¹⁰⁰Zr in the d5/2–s1/2–d3/2–g7/2 shell model with a surface delta force, spin 4

¹⁰⁰Zr is modelled as ten neutrons outside an inert ⁹⁰Zr core, in the finite basis of the orbits 1d5/2, 2s1/2, 1d3/2 and 0g7/2 at ε = 0, 1.2, 2 and 2.2 MeV. They interact only through the surface delta force −4πA δ(Ω₁₂), with all radial integrals set to 1 and A = 0.2 MeV. Bound E, the lowest of the 2,468 levels with spin I = 4.

Bounds are rounded outwards (lower ones down, upper ones up). Gaps come from the printed numbers, and each set of other percentages is rounded to sum to 100%, counting any unlisted rest.

Some diagonal elements of the interaction V, in MeV:
s1/2–s1/2, J = 0: −0.20
s1/2–d3/2, J = 1, 2: 0, −0.16
s1/2–g7/2, J = 3, 4: 0, −0.18
d3/2–d3/2, J = 0, 2: −0.40, −0.08
d3/2–g7/2, J = 2…5: −0.41, 0, −0.13, 0
g7/2–g7/2, J = 0, 2, 4, 6: −0.80, −0.19, −0.09, −0.05
Between J = 0 pairs in d5/2, s1/2, d3/2, g7/2, V ≈ [−0.60, −0.35, −0.49, −0.69; −0.35, −0.20, −0.28, −0.40; −0.49, −0.28, −0.40, −0.57; −0.69, −0.40, −0.57, −0.80].

Average over all determinants of (d5/2)⁶ (s1/2)² (d3/2)². Pair counts times means of the unrounded V are 15·(−0.120) for d5/2–d5/2, 12·(−0.100) for d5/2–s1/2, 12·(−0.100) for d5/2–d3/2, 1·(−0.200) for s1/2–s1/2, 4·(−0.100) for s1/2–d3/2 and 1·(−0.133) for d3/2–d3/2. With Σε = 6.4, this centroid, taken without regard to spin, is 1.47.

H is the sum over 45 pairs of V + (ε₁ + ε₂)/9, whose lowest eigenvalues are at least −1.714 (J = 0), −1.031 (J = 2), −0.500 (J = 4) and −0.062 (J = 6). So E ≥ 45·(−1.714) ≥ −77.13. By Yang's bound one pair state holds at most 10·12/(2·20) = 3 pairs, so filling the multiplets gives E ≥ 3·(−1.714) + 15·(−1.031) + 27·(−0.500) ≥ −34.11.

Minimizing ⟨H⟩ over two-body density matrices that obey necessary conditions gives a lower bound. Coupled to good angular momentum, the matrix has 94 entries, with ⟨I²⟩ = 20 (which fixes the spin only on average). D, Q and G require ⟨O†O⟩ ≥ 0 for O = aa, a†a† and a†a, and T1 and T2 require ⟨O†O + OO†⟩ ≥ 0 for a†a†a† and a†a†a, in blocks labelled by the rank of O. Where a row's optimum clearly violates a block not yet imposed, one is named.
conditions | blocks, largest size | E ≥ | gap | violated eigenvalue | time
D | 7, 8 | −44.60 | 2279% | G(1): −5.0 | 20 ms
DQ | 14, 8 | −41.52 | 2125% | G(1): −4.0 | 40 ms
DG | 15, 13 | −0.33 | 66% | Q(0): −0.25 | 60 ms
DQG | 22, 13 | −0.11 | 55% | T2(5/2): −0.067 | 70 ms
+T1 | 31, 28 | 0.00 | 49% | T2(1/2): −0.050 | 0.2 s
+T2 | 41, 89 | 0.19 | 40% | – | 2 s
From above, diagonalization (11,373 states, 0.9 s) gives 0.98. So 0.19 ≤ E ≤ 0.98 MeV, with the lower bound from the +T2 row, whose own certificate isn't printed. Gaps to that upper bound are shares of 2.00 MeV, the depth of V's lowest eigenvalue.

In the trial state, the DQG certificate's squares make up its gap of 1.09 MeV (G 91%, Q 7%, D 2%). Of its 8 G blocks, these matter most. Listed, from unrounded values, are the lowest eigenvalue at the DQ optimum, the MeV lost if the block is dropped, its squares' value in the trial state, and the main transitions in its leading square.
block | eigenvalue | loss | value | transitions
(1) | −4.00 | 3.9 | 0.14 | 43% d5/2→d5/2, 30% g7/2→d5/2, 6% g7/2→g7/2
(3) | −4.00 | 1.6 | 0.35 | 28% s1/2→d5/2, 19% d5/2→d5/2, 18% g7/2→s1/2
(2) | −4.00 | 0.20 | 0.28 | 36% g7/2→d5/2, 23% d3/2→d5/2, 10% d3/2→s1/2
(4) | −2.33 | 0.093 | 0.07 | 45% g7/2→d5/2, 38% d3/2→d5/2, 9% g7/2→s1/2
(5) | −2.33 | 0.016 | 0.13 | 29% g7/2→g7/2, 27% g7/2→d5/2, 23% g7/2→d3/2

The orbits' occupations (uncertified), and the number of pairs in the fullest J = 0 state:
optimum | d5/2 | s1/2 | d3/2 | g7/2 | pairs
DQ | 3.00 | 1.00 | 2.00 | 4.00 | 25.95
DQG | 5.68 | 1.68 | 1.10 | 1.55 | 1.54
+T1 | 5.67 | 1.58 | 1.07 | 1.68 | 1.66
+T2 | 5.71 | 1.65 | 1.10 | 1.53 | 1.47
diagonalization | 5.81 | 1.72 | 1.00 | 1.47 | 1.05

With ⟨H⟩ ≤ 0.98 added, the last rung proves that the lowest state has, on average, 4.76 to 6.00 nucleons in d5/2, 0.40 to 2.00 in s1/2, 0.00 to 2.59 in d3/2 and 0.35 to 3.20 in g7/2.